What an optimal P, Q and G certificate looks like

Example 1: acrylamide, in 6-31G

Acrylamide (C₃H₅NO, SMILES C=CC(N)=O, with its heavy atoms numbered from the left). Its nuclei are fixed at these points, in Å:
C1 0.026 −1.969 0
C2 0.642 −0.797 0
C3 −0.131 0.472 0
N 0.638 1.591 0
O −1.342 0.526 0
H6 −1.052 −2.004 0
H7 0.555 −2.906 0
H8 1.72 −0.716 0
H9 0.184 2.489 0
H10 1.641 1.559 0
We keep 28 electrons in 50 localized RHF/6-31G orbitals, and freeze 10 core electrons. Filled in Hartree–Fock: 1 = σ(C1–C2), 2 = πz(C1–C2), 3 = σ(C1–H6), 4 = σ(C1–H7), 5 = σ(C2–C3), 6 = σ(C2–H8), 7 = σ(C3–N), 8 = σ(C3–O), 9 = πz(C3–O), 10 = pz(N), 11 = σ(N–H9), 12 = σ(N–H10), 13 = sp(O), 14 = p(O). Empty: 15 = σ*(C1–C2), 16 = πz*(C1–C2), 17 = σ*(C1–H6), 18 = σ*(C1–H7), 19 = σ*(C2–C3), 20 = σ*(C2–H8), 21 = σ*(C3–N), 22 = σ*(C3–O), 23 = πz*(C3–O), 24 = σ*(N–H9), 25 = σ*(N–H10). Outer (empty, and beyond the valence shells): 26–29 = s, px, py, pz on C1; 30–33 = s, px, py, pz on C2; 34–37 = s, px, py, pz on C3; 38–41 = s, px, py, pz on N; 42–45 = s, px, py, pz on O; 46 = s on H6; 47 = s on H7; 48 = s on H8; 49 = s on H9; 50 = s on H10.

H is the Hamiltonian in these orbitals, defined by its integrals rounded to doubles, and E₀ is its lowest singlet energy, in this finite basis and not the continuum. Energies are in millihartree, measured from the Hartree–Fock energy, rounded to −245.71772 hartree. Hartree–Fock means the solution that our iterations reach, which need not be the lowest. Bounds are proved, rounding errors included, and other numbers are only computed. The bounds are rounded outwards, and the windows between them come from the printed numbers. A solve can stop short of its optimum, usually by under 0.1 millihartree, so two solves of the same program can differ slightly.

A lower bound L comes from a semidefinite program that writes H − L as a sum of squares, plus terms that vanish at this electron number and spin. The P, Q and G conditions supply the squares O†O in which O is a sum of terms a_p a_q (P), of terms a†_p a†_q (Q), or of terms a†_p a_q and a constant (G).

An upper bound comes from a trial state, for which we try two or more choices of orbitals and starting point, suggested by a rough solve of a larger program that also has squares of cubic operators, and keep the most promising. Apart from the bound, we compute the state's second-order perturbation correction, from a random sample of its terms if there are too many to sum.

A selected-CI trial state of about 1 million determinants in localized orbitals gives E₀ ≤ −510.5, and second-order perturbation theory would lower its energy by 19.1. P, Q and G give E₀ ≥ −718.8, so the window between the bounds is 208.3 wide.

Each condition splits into blocks by the spin of O. Singlet P has the terms b(p,q) = (a_p↑ a_q↓ + a_q↑ a_p↓)/√2 and b(p,p) = a_p↑ a_p↓, and singlet Q has their adjoints. Singlet G has e(p,q) = (a†_p↑ a_q↑ + a†_p↓ a_q↓)/√2. For a triplet block we show one spin component, which carries the weight of all three. Every term of G has its Hartree–Fock mean subtracted. A block's weight is the sum of its squared coefficients, its rank counts its orthogonal squares that weigh over 1 millihartree, and its slack is the mean of its squares in the trial state. The slacks add up to the window, apart from rounding. A spin multiplet of squares counts once in the rank, and in full in the weight.
block | rank | weight | slack
singlet P | 607 | 28000 | 17.91
triplet P | 454 | 54000 | 18.13
singlet Q | 47 | 3900 | 13.72
triplet Q | 9 | 610 | 1.84
singlet G | 492 | 66000 | 123.45
triplet G | 283 | 29000 | 33.11

Let Z be a block's Gram matrix, so that its squares sum to Σ Z_AB A†B over its terms A and B. A term's weight is Z_AA. Completing the square on A splits off Z_AA O†O, with O = Σ_B (Z_AB/Z_AA) B. The bound is tight only if O nearly annihilates the ground state. If Hartree–Fock dominates that state, O is built mostly of terms that annihilate Hartree–Fock, and uses the other terms X to cancel what correlation leaves. If X is nearly orthogonal to the rest of those, its best coefficient is about −Σ_B c_B ⟨X†B⟩/⟨X†X⟩, where the c_B are the coefficients of the terms that annihilate Hartree–Fock. Below, means are in the trial state, in thousandths.

Singlet P. Here are some of its heaviest terms.
term | orbitals | weight
b(47,47) | outer s(H7) | 270
b(50,50) | outer s(H10) | 260
b(49,49) | outer s(H9) | 260
b(46,46) | outer s(H6) | 250
b(49,24) | outer s(H9) and σ*(N–H9) | 220
b(50,25) | outer s(H10) and σ*(N–H10) | 220
b(47,18) | outer s(H7) and σ*(C1–H7) | 220
b(46,3) | outer s(H6) and σ(C1–H6) | 210

Complete the square on b(47,47). The largest term of O that doesn't annihilate Hartree–Fock is X = b(4,4), for σ(C1–H7), with ⟨X†X⟩ = 983. The largest that do are these.
term B | orbitals | coefficient | ⟨B†B⟩ | ⟨X†B⟩
b(47,47) | outer s(H7) | 1.00 | 0.68 | −25
b(18,18) | σ*(C1–H7) | 0.37 | 6.6 | −79
b(18,4) | σ*(C1–H7) and σ(C1–H7) | −0.33 | 4.0 | −6
b(47,4) | outer s(H7) and σ(C1–H7) | −0.32 | 0.53 | 5
b(47,18) | outer s(H7) and σ*(C1–H7) | 0.29 | 0.065 | −7
These suggest −(−1.00·25 − 0.37·79 + 0.33·6 − 0.32·5 − 0.29·7)/983 = 0.057 for the coefficient of X, and the certificate has 0.078.
With only the terms that annihilate Hartree–Fock, ⟨O†O⟩ would be 3.6. With all its terms it is 0.58.

Complete the square on b(46,46). The largest term of O that doesn't annihilate Hartree–Fock is X = b(3,3), for σ(C1–H6), with ⟨X†X⟩ = 983. The largest that do are these.
term B | orbitals | coefficient | ⟨B†B⟩ | ⟨X†B⟩
b(46,46) | outer s(H6) | 1.00 | 0.59 | −23
b(17,17) | σ*(C1–H6) | 0.41 | 6.5 | −78
b(46,3) | outer s(H6) and σ(C1–H6) | −0.37 | 0.62 | 5
b(17,3) | σ*(C1–H6) and σ(C1–H6) | −0.34 | 4.3 | −9
b(46,17) | outer s(H6) and σ*(C1–H6) | 0.32 | 0.086 | −8
b(27,3) | outer px(C1) and σ(C1–H6) | 0.14 | 1.4 | 2
b(27,17) | outer px(C1) and σ*(C1–H6) | −0.13 | 0.11 | −8
b(31,3) | outer px(C2) and σ(C1–H6) | −0.11 | 0.99 | −2
These suggest −(−1.00·23 − 0.41·78 − 0.37·5 + 0.34·9 − 0.32·8 + 0.14·2 + 0.13·8 + 0.11·2)/983 = 0.056 for the coefficient of X, and the certificate has 0.081.
With only the terms that annihilate Hartree–Fock, ⟨O†O⟩ would be 3.8. With all its terms it is 0.69.

Triplet P. Here are some of its heaviest terms.
term | orbitals | weight
a47↑ a4↑ | outer s(H7) and σ(C1–H7) | 1100
a44↑ a14↑ | outer py(O) and p(O) | 1100
a46↑ a3↑ | outer s(H6) and σ(C1–H6) | 1000
a48↑ a6↑ | outer s(H8) and σ(C2–H8) | 1000
a42↑ a13↑ | outer s(O) and sp(O) | 980
a50↑ a12↑ | outer s(H10) and σ(N–H10) | 890
a49↑ a11↑ | outer s(H9) and σ(N–H9) | 890
a38↑ a10↑ | outer s(N) and pz(N) | 840

Complete the square on a47↑ a4↑. Its largest terms are these.
term B | orbitals | coefficient | ⟨B†B⟩
a47↑ a4↑ | outer s(H7) and σ(C1–H7) | 1.00 | 0.041
a18↑ a4↑ | σ*(C1–H7) and σ(C1–H7) | 0.47 | 1.2
a31↑ a4↑ | outer px(C2) and σ(C1–H7) | −0.11 | 0.90
a32↑ a4↑ | outer py(C2) and σ(C1–H7) | 0.10 | 1.3
a47↑ a3↑ | outer s(H7) and σ(C1–H6) | −0.10 | 1.1
With only the terms that annihilate Hartree–Fock, ⟨O†O⟩ would be 0.17. With all its terms it is 0.18.

Complete the square on a50↑ a12↑. Its largest terms are these.
term B | orbitals | coefficient | ⟨B†B⟩
a50↑ a12↑ | outer s(H10) and σ(N–H10) | 1.00 | 0.094
a25↑ a12↑ | σ*(N–H10) and σ(N–H10) | 0.48 | 1.4
a50↑ a7↑ | outer s(H10) and σ(C3–N) | −0.14 | 0.77
a50↑ a11↑ | outer s(H10) and σ(N–H9) | −0.13 | 0.77
a35↑ a12↑ | outer px(C3) and σ(N–H10) | −0.12 | 1.2
a38↑ a12↑ | outer s(N) and σ(N–H10) | −0.12 | 0.76
With only the terms that annihilate Hartree–Fock, ⟨O†O⟩ would be 0.25. With all its terms it is 0.26.

Singlet Q. Here are some of its heaviest terms.
term | orbitals | weight
b(13,13)† | sp(O) | 330
b(11,11)† | σ(N–H9) | 260
b(12,12)† | σ(N–H10) | 260
b(4,4)† | σ(C1–H7) | 220
b(6,6)† | σ(C2–H8) | 220
b(3,3)† | σ(C1–H6) | 220
b(7,7)† | σ(C3–N) | 200
b(1,1)† | σ(C1–C2) | 200

Complete the square on b(13,13)†. The largest term of O that doesn't annihilate Hartree–Fock is X = b(23,23)†, for πz*(C3–O), with ⟨X†X⟩ = 951. The largest that do are these.
term B | orbitals | coefficient | ⟨B†B⟩ | ⟨X†B⟩
b(13,13)† | sp(O) | 1.00 | 2.8 | −17
b(14,14)† | p(O) | 0.29 | 3.7 | −5
b(9,9)† | πz(C3–O) | 0.27 | 15.4 | −105
b(8,8)† | σ(C3–O) | 0.22 | 3.3 | −7
b(23,9)† | πz*(C3–O) and πz(C3–O) | −0.18 | 22.8 | −47
b(13,8)† | sp(O) and σ(C3–O) | 0.15 | 1.1 | 3
b(42,13)† | outer s(O) and sp(O) | −0.10 | 8.4 | 0
b(22,8)† | σ*(C3–O) and σ(C3–O) | −0.09 | 11.6 | 0
These suggest −(−1.00·17 − 0.29·5 − 0.27·105 − 0.22·7 + 0.18·47 + 0.15·3)/951 = 0.041 for the coefficient of X, and the certificate has 0.072.
With only the terms that annihilate Hartree–Fock, ⟨O†O⟩ would be 7.5. With all its terms it is 4.3.

Triplet Q. Here are some of its heaviest terms.
term | orbitals | weight
a†22↑ a†8↑ | σ*(C3–O) and σ(C3–O) | 180
a†21↑ a†7↑ | σ*(C3–N) and σ(C3–N) | 110
a†23↑ a†9↑ | πz*(C3–O) and πz(C3–O) | 48
a†14↑ a†9↑ | p(O) and πz(C3–O) | 32
a†23↑ a†7↑ | πz*(C3–O) and σ(C3–N) | 28
a†23↑ a†10↑ | πz*(C3–O) and pz(N) | 24
a†19↑ a†5↑ | σ*(C2–C3) and σ(C2–C3) | 21
a†23↑ a†5↑ | πz*(C3–O) and σ(C2–C3) | 18

Complete the square on a†22↑ a†8↑. The largest term of O that doesn't annihilate Hartree–Fock is X = a†23↑ a†16↑, for πz*(C3–O) and πz*(C1–C2), with ⟨X†X⟩ = 930. The largest that do are these.
term B | orbitals | coefficient | ⟨B†B⟩ | ⟨X†B⟩
a†22↑ a†8↑ | σ*(C3–O) and σ(C3–O) | 1.00 | 2.6 | 0
a†23↑ a†9↑ | πz*(C3–O) and πz(C3–O) | 0.44 | 7.8 | 7
a†21↑ a†7↑ | σ*(C3–N) and σ(C3–N) | 0.31 | 3.5 | 0
a†19↑ a†5↑ | σ*(C2–C3) and σ(C2–C3) | −0.23 | 4.6 | 0
a†22↑ a†13↑ | σ*(C3–O) and sp(O) | 0.20 | 6.6 | 0
a†23↑ a†10↑ | πz*(C3–O) and pz(N) | 0.18 | 8.5 | 6
These suggest −(0.44·7 + 0.18·6)/930 = −0.004 for the coefficient of X, and the certificate has −0.012.
With only the terms that annihilate Hartree–Fock, ⟨O†O⟩ would be 3.4. With all its terms it is 3.5.

Singlet G. Here are some of its heaviest terms.
term | orbitals | weight
e(8,22) | σ*(C3–O) → σ(C3–O) | 880
e(13,42) | outer s(O) → sp(O) | 770
e(7,21) | σ*(C3–N) → σ(C3–N) | 720
e(14,44) | outer py(O) → p(O) | 720
e(1,15) | σ*(C1–C2) → σ(C1–C2) | 720
e(12,25) | σ*(N–H10) → σ(N–H10) | 640
e(11,24) | σ*(N–H9) → σ(N–H9) | 630
e(5,19) | σ*(C2–C3) → σ(C2–C3) | 620

Complete the square on e(8,22). The largest term of O that doesn't annihilate Hartree–Fock is X = e(23,9), for πz(C3–O) → πz*(C3–O), with ⟨X†X⟩ = 967. The largest that do are these.
term B | orbitals | coefficient | ⟨B†B⟩ | ⟨X†B⟩
e(8,22) | σ*(C3–O) → σ(C3–O) | 1.00 | 12.5 | −69
e(9,23) | πz*(C3–O) → πz(C3–O) | 0.29 | 29.3 | −105
e(13,13) | sp(O) | −0.28 | 10.9 | 0
e(8,43) | outer px(O) → σ(C3–O) | 0.28 | 1.3 | −7
e(14,14) | p(O) | −0.27 | 15.9 | 1
e(14,44) | outer py(O) → p(O) | 0.26 | 8.7 | −33
These suggest −(−1.00·69 − 0.29·105 − 0.28·7 − 0.27·1 − 0.26·33)/967 = 0.114 for the coefficient of X, and the certificate has 0.164.
With only the terms that annihilate Hartree–Fock, ⟨O†O⟩ would be 58.9. With all its terms it is 5.3.

Complete the square on e(12,25). The largest term of O that doesn't annihilate Hartree–Fock is X = e(25,12), for σ(N–H10) → σ*(N–H10), with ⟨X†X⟩ = 989. The largest that do are these.
term B | orbitals | coefficient | ⟨B†B⟩ | ⟨X†B⟩
e(12,25) | σ*(N–H10) → σ(N–H10) | 1.00 | 10.9 | −74
e(10,41) | outer pz(N) → pz(N) | −0.32 | 8.7 | 42
e(12,50) | outer s(H10) → σ(N–H10) | 0.32 | 0.87 | −9
e(12,39) | outer px(N) → σ(N–H10) | −0.31 | 1.1 | 7
e(12,38) | outer s(N) → σ(N–H10) | −0.30 | 0.43 | 5
e(11,11) | σ(N–H9) | 0.22 | 18.9 | 0
These suggest −(−1.00·74 − 0.32·42 − 0.32·9 − 0.31·7 − 0.30·5)/989 = 0.095 for the coefficient of X, and the certificate has 0.140.
With only the terms that annihilate Hartree–Fock, ⟨O†O⟩ would be 41.2. With all its terms it is 4.2.

Triplet G. Here are some of its heaviest terms.
term | orbitals | weight
a†3↓ a46↑ | outer s(H6) → σ(C1–H6) | 640
a†4↓ a47↑ | outer s(H7) → σ(C1–H7) | 610
a†6↓ a48↑ | outer s(H8) → σ(C2–H8) | 600
a†11↓ a49↑ | outer s(H9) → σ(N–H9) | 560
a†12↓ a50↑ | outer s(H10) → σ(N–H10) | 560
a†8↓ a22↑ | σ*(C3–O) → σ(C3–O) | 360
a†4↓ a18↑ | σ*(C1–H7) → σ(C1–H7) | 340
a†3↓ a17↑ | σ*(C1–H6) → σ(C1–H6) | 330

Complete the square on a†3↓ a46↑. The largest term of O that doesn't annihilate Hartree–Fock is X = a†17↓ a3↑, for σ(C1–H6) → σ*(C1–H6), with ⟨X†X⟩ = 985. The largest that do are these.
term B | orbitals | coefficient | ⟨B†B⟩ | ⟨X†B⟩
a†3↓ a46↑ | outer s(H6) → σ(C1–H6) | 1.00 | 0.76 | 6
a†3↓ a17↑ | σ*(C1–H6) → σ(C1–H6) | 0.46 | 7.0 | 78
a†3↓ a27↑ | outer px(C1) → σ(C1–H6) | −0.22 | 0.29 | 5
a†3↓ a31↑ | outer px(C2) → σ(C1–H6) | 0.22 | 0.033 | 2
a†3↓ a32↑ | outer py(C2) → σ(C1–H6) | −0.10 | 0.032 | −2
a†3↓ a28↑ | outer py(C1) → σ(C1–H6) | 0.10 | 0.31 | 1
a†46↓ a46↑ | outer s(H6) | −0.10 | 0.55 | 0
a†3↓ a30↑ | outer s(C2) → σ(C1–H6) | −0.09 | 0.029 | 1
These suggest −(1.00·6 + 0.46·78 − 0.22·5 + 0.22·2 + 0.10·2 + 0.10·1 − 0.09·1)/985 = −0.042 for the coefficient of X, and the certificate has −0.049.
With only the terms that annihilate Hartree–Fock, ⟨O†O⟩ would be 2.8. With all its terms it is 0.33.

Complete the square on a†6↓ a48↑. The largest term of O that doesn't annihilate Hartree–Fock is X = a†20↓ a6↑, for σ(C2–H8) → σ*(C2–H8), with ⟨X†X⟩ = 984. The largest that do are these.
term B | orbitals | coefficient | ⟨B†B⟩ | ⟨X†B⟩
a†6↓ a48↑ | outer s(H8) → σ(C2–H8) | 1.00 | 0.81 | 5
a†6↓ a20↑ | σ*(C2–H8) → σ(C2–H8) | 0.47 | 7.0 | 78
a†6↓ a31↑ | outer px(C2) → σ(C2–H8) | 0.36 | 0.22 | −5
a†6↓ a35↑ | outer px(C3) → σ(C2–H8) | −0.20 | 0.030 | −1
a†6↓ a27↑ | outer px(C1) → σ(C2–H8) | −0.18 | 0.036 | −1
a†48↓ a48↑ | outer s(H8) | −0.11 | 0.46 | 0
These suggest −(1.00·5 + 0.47·78 − 0.36·5 + 0.20·1 + 0.18·1)/984 = −0.041 for the coefficient of X, and the certificate has −0.050.
With only the terms that annihilate Hartree–Fock, ⟨O†O⟩ would be 2.9. With all its terms it is 0.35.

Example 2: acrylamide with the three bonds at C3 each 24° out of plane, in 6-31G*

The definitions and methods carry over from above, with every symbol now referring to this example.

Acrylamide (C₃H₅NO, SMILES C=CC(N)=O, with its heavy atoms numbered from the left), with the three bonds at C3 each 24° out of plane. Its nuclei are fixed at these points, in Å:
C1 0.258 −0.029 −1.85
C2 0.004 0.607 −0.717
C3 −0.533 −0.12 0.462
N 0.036 0.598 1.465
O −0.003 −1.211 0.489
H6 0.073 −1.088 −1.92
H7 0.647 0.468 −2.723
H8 0.175 1.669 −0.604
H9 0.28 0.124 2.319
H10 0.223 1.581 1.389
We keep 28 electrons in 75 localized RHF/6-31G* orbitals, and freeze 10 core electrons. Filled in Hartree–Fock: 1 = σ(C1–C2), 2 = π(C1–C2), 3 = σ(C1–H6), 4 = σ(C1–H7), 5 = σ(C2–C3), 6 = σ(C2–H8), 7 = σ(C3–N), 8 = σ(C3–O), 9 = π(C3–O), 10 = p(N), 11 = σ(N–H9), 12 = σ(N–H10), 13 = sp(O), 14 = p(O). Empty: 15 = σ*(C1–C2), 16 = π*(C1–C2), 17 = σ*(C1–H6), 18 = σ*(C1–H7), 19 = σ*(C2–C3), 20 = σ*(C2–H8), 21 = σ*(C3–N), 22 = σ*(C3–O), 23 = π*(C3–O), 24 = σ*(N–H9), 25 = σ*(N–H10). Outer (empty, and beyond the valence shells): 26–34 = s, px, py, pz, dxy, dyz, dz², dxz, dx²−y² on C1; 35–43 = s, px, py, pz, dxy, dyz, dz², dxz, dx²−y² on C2; 44–52 = s, px, py, pz, dxy, dyz, dz², dxz, dx²−y² on C3; 53–61 = s, px, py, pz, dxy, dyz, dz², dxz, dx²−y² on N; 62–70 = s, px, py, pz, dxy, dyz, dz², dxz, dx²−y² on O; 71 = s on H6; 72 = s on H7; 73 = s on H8; 74 = s on H9; 75 = s on H10.

Energies are in millihartree, measured from the Hartree–Fock energy, rounded to −245.67760 hartree.

A selected-CI trial state of about 1 million determinants in localized orbitals gives E₀ ≤ −698.1, and second-order perturbation theory would lower its energy by 44.9. P, Q and G give E₀ ≥ −1058.2, so the window between the bounds is 360.1 wide.

block | rank | weight | slack
singlet P | 1810 | 99000 | 49.71
triplet P | 1500 | 210000 | 35.82
singlet Q | 44 | 3400 | 16.81
triplet Q | 5 | 140 | 0.76
singlet G | 796 | 140000 | 206.01
triplet G | 469 | 67000 | 50.92

Singlet P. Here are some of its heaviest terms.
term | orbitals | weight
b(58,58) | outer dyz(N) | 360
b(31,31) | outer dyz(C1) | 350
b(59,59) | outer dz²(N) | 340
b(70,70) | outer dx²−y²(O) | 340
b(32,32) | outer dz²(C1) | 340
b(61,61) | outer dx²−y²(N) | 330
b(67,67) | outer dyz(O) | 320
b(66,66) | outer dxy(O) | 320

Complete the square on b(58,58). The largest term of O that doesn't annihilate Hartree–Fock is X = b(11,11), for σ(N–H9), with ⟨X†X⟩ = 983. The largest that do are these.
term B | orbitals | coefficient | ⟨B†B⟩ | ⟨X†B⟩
b(58,58) | outer dyz(N) | 1.00 | 0.39 | −10
b(59,59) | outer dz²(N) | 0.63 | 0.40 | −11
b(61,59) | outer dx²−y²(N) and outer dz²(N) | 0.37 | 0.16 | −1
b(57,57) | outer dxy(N) | 0.33 | 0.50 | −5
b(60,60) | outer dxz(N) | 0.33 | 0.49 | −10
b(61,61) | outer dx²−y²(N) | 0.31 | 0.43 | −5
b(59,25) | outer dz²(N) and σ*(N–H10) | 0.14 | 0.15 | −6
b(24,24) | σ*(N–H9) | 0.14 | 5.6 | −71
These suggest −(−1.00·10 − 0.63·11 − 0.37·1 − 0.33·5 − 0.33·10 − 0.31·5 − 0.14·6 − 0.14·71)/983 = 0.035 for the coefficient of X, and the certificate has 0.074.
With only the terms that annihilate Hartree–Fock, ⟨O†O⟩ would be 5.2. With all its terms it is 4.6.

Complete the square on b(31,31). The largest term of O that doesn't annihilate Hartree–Fock is X = b(3,3), for σ(C1–H6), with ⟨X†X⟩ = 983. The largest that do are these.
term B | orbitals | coefficient | ⟨B†B⟩ | ⟨X†B⟩
b(31,31) | outer dyz(C1) | 1.00 | 0.25 | −9
b(32,32) | outer dz²(C1) | 0.61 | 0.23 | −5
b(34,32) | outer dx²−y²(C1) and outer dz²(C1) | 0.37 | 0.072 | −5
b(30,30) | outer dxy(C1) | 0.31 | 0.27 | −11
b(33,33) | outer dxz(C1) | 0.30 | 0.22 | −3
b(34,34) | outer dx²−y²(C1) | 0.29 | 0.22 | −10
b(18,18) | σ*(C1–H7) | 0.17 | 5.8 | −7
These suggest −(−1.00·9 − 0.61·5 − 0.37·5 − 0.31·11 − 0.30·3 − 0.29·10 − 0.17·7)/983 = 0.023 for the coefficient of X, and the certificate has 0.067.
With only the terms that annihilate Hartree–Fock, ⟨O†O⟩ would be 4.6. With all its terms it is 3.1.

Triplet P. Here are some of its heaviest terms.
term | orbitals | weight
a68↑ a14↑ | outer dz²(O) and p(O) | 1300
a69↑ a14↑ | outer dxz(O) and p(O) | 1200
a67↑ a14↑ | outer dyz(O) and p(O) | 1200
a72↑ a4↑ | outer s(H7) and σ(C1–H7) | 1100
a71↑ a3↑ | outer s(H6) and σ(C1–H6) | 1100
a60↑ a10↑ | outer dxz(N) and p(N) | 1000
a73↑ a6↑ | outer s(H8) and σ(C2–H8) | 1000
a65↑ a14↑ | outer pz(O) and p(O) | 980

Complete the square on a68↑ a14↑. Its largest terms are these.
term B | orbitals | coefficient | ⟨B†B⟩
a68↑ a14↑ | outer dz²(O) and p(O) | 1.00 | 0.52
a69↑ a9↑ | outer dxz(O) and π(C3–O) | −0.41 | 1.2
a67↑ a13↑ | outer dyz(O) and sp(O) | 0.31 | 1.3
a67↑ a8↑ | outer dyz(O) and σ(C3–O) | −0.22 | 1.4
a67↑ a9↑ | outer dyz(O) and π(C3–O) | −0.18 | 1.5
a69↑ a13↑ | outer dxz(O) and sp(O) | −0.12 | 1.6
a69↑ a23↑ | outer dxz(O) and π*(C3–O) | 0.12 | 0.095
With only the terms that annihilate Hartree–Fock, ⟨O†O⟩ would be 0.31. With all its terms it is 0.31.

Complete the square on a73↑ a6↑. Its largest terms are these.
term B | orbitals | coefficient | ⟨B†B⟩
a73↑ a6↑ | outer s(H8) and σ(C2–H8) | 1.00 | 0.059
a20↑ a6↑ | σ*(C2–H8) and σ(C2–H8) | 0.50 | 1.4
a43↑ a6↑ | outer dx²−y²(C2) and σ(C2–H8) | −0.17 | 0.67
a73↑ a5↑ | outer s(H8) and σ(C2–C3) | −0.11 | 0.89
a37↑ a6↑ | outer py(C2) and σ(C2–H8) | 0.11 | 0.37
a28↑ a6↑ | outer py(C1) and σ(C2–H8) | −0.09 | 0.96
With only the terms that annihilate Hartree–Fock, ⟨O†O⟩ would be 0.11. With all its terms it is 0.12.

Singlet Q. Here are some of its heaviest terms.
term | orbitals | weight
b(8,8)† | σ(C3–O) | 250
b(11,11)† | σ(N–H9) | 230
b(12,12)† | σ(N–H10) | 230
b(13,13)† | sp(O) | 200
b(4,4)† | σ(C1–H7) | 190
b(7,7)† | σ(C3–N) | 190
b(3,3)† | σ(C1–H6) | 180
b(1,1)† | σ(C1–C2) | 170

Complete the square on b(8,8)†. The largest term of O that doesn't annihilate Hartree–Fock is X = b(22,22)†, for σ*(C3–O), with ⟨X†X⟩ = 983. The largest that do are these.
term B | orbitals | coefficient | ⟨B†B⟩ | ⟨X†B⟩
b(8,8)† | σ(C3–O) | 1.00 | 3.4 | −44
b(14,14)† | p(O) | 0.17 | 4.2 | −12
b(9,9)† | π(C3–O) | 0.16 | 22.6 | −12
b(13,13)† | sp(O) | 0.11 | 3.8 | −11
b(23,8)† | π*(C3–O) and σ(C3–O) | 0.05 | 8.1 | −1
b(14,5)† | p(O) and σ(C2–C3) | −0.04 | 0.34 | 1
These suggest −(−1.00·44 − 0.17·12 − 0.16·12 − 0.11·11 − 0.05·1 − 0.04·1)/983 = 0.050 for the coefficient of X, and the certificate has 0.075.
With only the terms that annihilate Hartree–Fock, ⟨O†O⟩ would be 6.0. With all its terms it is 4.6.

Triplet Q. Here are some of its heaviest terms.
term | orbitals | weight
a†23↑ a†9↑ | π*(C3–O) and π(C3–O) | 42
a†14↑ a†9↑ | p(O) and π(C3–O) | 17
a†22↑ a†8↑ | σ*(C3–O) and σ(C3–O) | 16
a†21↑ a†7↑ | σ*(C3–N) and σ(C3–N) | 10

Complete the square on a†23↑ a†9↑. The largest term of O that doesn't annihilate Hartree–Fock is X = a†23↑ a†16↑, for π*(C3–O) and π*(C1–C2), with ⟨X†X⟩ = 932. The largest that do are these.
term B | orbitals | coefficient | ⟨B†B⟩ | ⟨X†B⟩
a†23↑ a†9↑ | π*(C3–O) and π(C3–O) | 1.00 | 9.8 | 1
a†22↑ a†8↑ | σ*(C3–O) and σ(C3–O) | 0.60 | 4.4 | 0
a†21↑ a†7↑ | σ*(C3–N) and σ(C3–N) | 0.46 | 6.0 | 0
a†23↑ a†10↑ | π*(C3–O) and p(N) | 0.42 | 11.5 | 3
a†19↑ a†5↑ | σ*(C2–C3) and σ(C2–C3) | −0.31 | 7.3 | 0
a†23↑ a†5↑ | π*(C3–O) and σ(C2–C3) | −0.23 | 13.8 | 0
a†19↑ a†9↑ | σ*(C2–C3) and π(C3–O) | 0.23 | 34.8 | 0
These suggest −(1.00·1 + 0.42·3)/932 = −0.002 for the coefficient of X, and the certificate has −0.025.
With only the terms that annihilate Hartree–Fock, ⟨O†O⟩ would be 14.2. With all its terms it is 15.0.

Singlet G. Here are some of its heaviest terms.
term | orbitals | weight
e(14,68) | outer dz²(O) → p(O) | 760
e(8,22) | σ*(C3–O) → σ(C3–O) | 750
e(1,15) | σ*(C1–C2) → σ(C1–C2) | 720
e(13,62) | outer s(O) → sp(O) | 710
e(14,69) | outer dxz(O) → p(O) | 690
e(14,67) | outer dyz(O) → p(O) | 670
e(14,65) | outer pz(O) → p(O) | 660
e(7,21) | σ*(C3–N) → σ(C3–N) | 630

Complete the square on e(14,68). The largest term of O that doesn't annihilate Hartree–Fock is X = e(68,14), for p(O) → outer dz²(O), with ⟨X†X⟩ = 987. The largest that do are these.
term B | orbitals | coefficient | ⟨B†B⟩ | ⟨X†B⟩
e(14,68) | outer dz²(O) → p(O) | 1.00 | 2.0 | −21
e(9,69) | outer dxz(O) → π(C3–O) | 0.64 | 1.1 | −19
e(13,67) | outer dyz(O) → sp(O) | −0.51 | 0.61 | 14
e(8,67) | outer dyz(O) → σ(C3–O) | 0.42 | 0.64 | −13
e(9,67) | outer dyz(O) → π(C3–O) | 0.30 | 0.38 | −9
e(13,14) | p(O) → sp(O) | 0.27 | 9.7 | 1
These suggest −(−1.00·21 − 0.64·19 − 0.51·14 − 0.42·13 − 0.30·9 + 0.27·1)/987 = 0.049 for the coefficient of X, and the certificate has 0.083.
With only the terms that annihilate Hartree–Fock, ⟨O†O⟩ would be 11.5. With all its terms it is 4.8.

Complete the square on e(8,22). The largest term of O that doesn't annihilate Hartree–Fock is X = e(23,9), for π(C3–O) → π*(C3–O), with ⟨X†X⟩ = 961. The largest that do are these.
term B | orbitals | coefficient | ⟨B†B⟩ | ⟨X†B⟩
e(8,22) | σ*(C3–O) → σ(C3–O) | 1.00 | 10.2 | −61
e(8,48) | outer dxy(C3) → σ(C3–O) | −0.33 | 0.43 | 0
e(9,23) | π*(C3–O) → π(C3–O) | 0.33 | 32.1 | −128
e(13,13) | sp(O) | −0.32 | 13.3 | 0
e(14,14) | p(O) | −0.30 | 17.0 | 1
e(14,65) | outer pz(O) → p(O) | 0.29 | 7.1 | −30
These suggest −(−1.00·61 − 0.33·128 − 0.30·1 − 0.29·30)/961 = 0.117 for the coefficient of X, and the certificate has 0.185.
With only the terms that annihilate Hartree–Fock, ⟨O†O⟩ would be 60.0. With all its terms it is 11.5.

Triplet G. Here are some of its heaviest terms.
term | orbitals | weight
a†12↓ a75↑ | outer s(H10) → σ(N–H10) | 710
a†11↓ a74↑ | outer s(H9) → σ(N–H9) | 700
a†3↓ a71↑ | outer s(H6) → σ(C1–H6) | 680
a†4↓ a72↑ | outer s(H7) → σ(C1–H7) | 660
a†6↓ a73↑ | outer s(H8) → σ(C2–H8) | 650
a†14↓ a68↑ | outer dz²(O) → p(O) | 510
a†14↓ a69↑ | outer dxz(O) → p(O) | 470
a†13↓ a66↑ | outer dxy(O) → sp(O) | 450

Complete the square on a†12↓ a75↑. The largest term of O that doesn't annihilate Hartree–Fock is X = a†25↓ a12↑, for σ(N–H10) → σ*(N–H10), with ⟨X†X⟩ = 984. The largest that do are these.
term B | orbitals | coefficient | ⟨B†B⟩ | ⟨X†B⟩
a†12↓ a75↑ | outer s(H10) → σ(N–H10) | 1.00 | 0.49 | 8
a†12↓ a25↑ | σ*(N–H10) → σ(N–H10) | 0.41 | 5.8 | 71
a†12↓ a55↑ | outer py(N) → σ(N–H10) | 0.31 | 0.20 | −6
a†12↓ a61↑ | outer dx²−y²(N) → σ(N–H10) | −0.25 | 0.30 | −4
a†25↓ a75↑ | outer s(H10) → σ*(N–H10) | 0.11 | 0.63 | 1
a†12↓ a46↑ | outer py(C3) → σ(N–H10) | −0.11 | 0.023 | 0
a†12↓ a59↑ | outer dz²(N) → σ(N–H10) | −0.11 | 0.25 | −3
These suggest −(1.00·8 + 0.41·71 − 0.31·6 + 0.25·4 + 0.11·1 + 0.11·3)/984 = −0.037 for the coefficient of X, and the certificate has −0.047.
With only the terms that annihilate Hartree–Fock, ⟨O†O⟩ would be 2.0. With all its terms it is 0.47.

Complete the square on a†4↓ a72↑. The largest term of O that doesn't annihilate Hartree–Fock is X = a†18↓ a4↑, for σ(C1–H7) → σ*(C1–H7), with ⟨X†X⟩ = 985. The largest that do are these.
term B | orbitals | coefficient | ⟨B†B⟩ | ⟨X†B⟩
a†4↓ a72↑ | outer s(H7) → σ(C1–H7) | 1.00 | 0.75 | 5
a†4↓ a18↑ | σ*(C1–H7) → σ(C1–H7) | 0.50 | 6.2 | 74
a†4↓ a28↑ | outer py(C1) → σ(C1–H7) | 0.21 | 0.22 | −1
a†4↓ a29↑ | outer pz(C1) → σ(C1–H7) | −0.18 | 0.23 | 3
a†4↓ a31↑ | outer dyz(C1) → σ(C1–H7) | −0.15 | 0.27 | −4
a†4↓ a33↑ | outer dxz(C1) → σ(C1–H7) | −0.14 | 0.26 | −3
a†4↓ a32↑ | outer dz²(C1) → σ(C1–H7) | 0.14 | 0.26 | 2
a†4↓ a37↑ | outer py(C2) → σ(C1–H7) | −0.13 | 0.017 | −2
These suggest −(1.00·5 + 0.50·74 − 0.21·1 − 0.18·3 + 0.15·4 + 0.14·3 + 0.14·2 + 0.13·2)/985 = −0.043 for the coefficient of X, and the certificate has −0.051.
With only the terms that annihilate Hartree–Fock, ⟨O†O⟩ would be 2.7. With all its terms it is 0.43.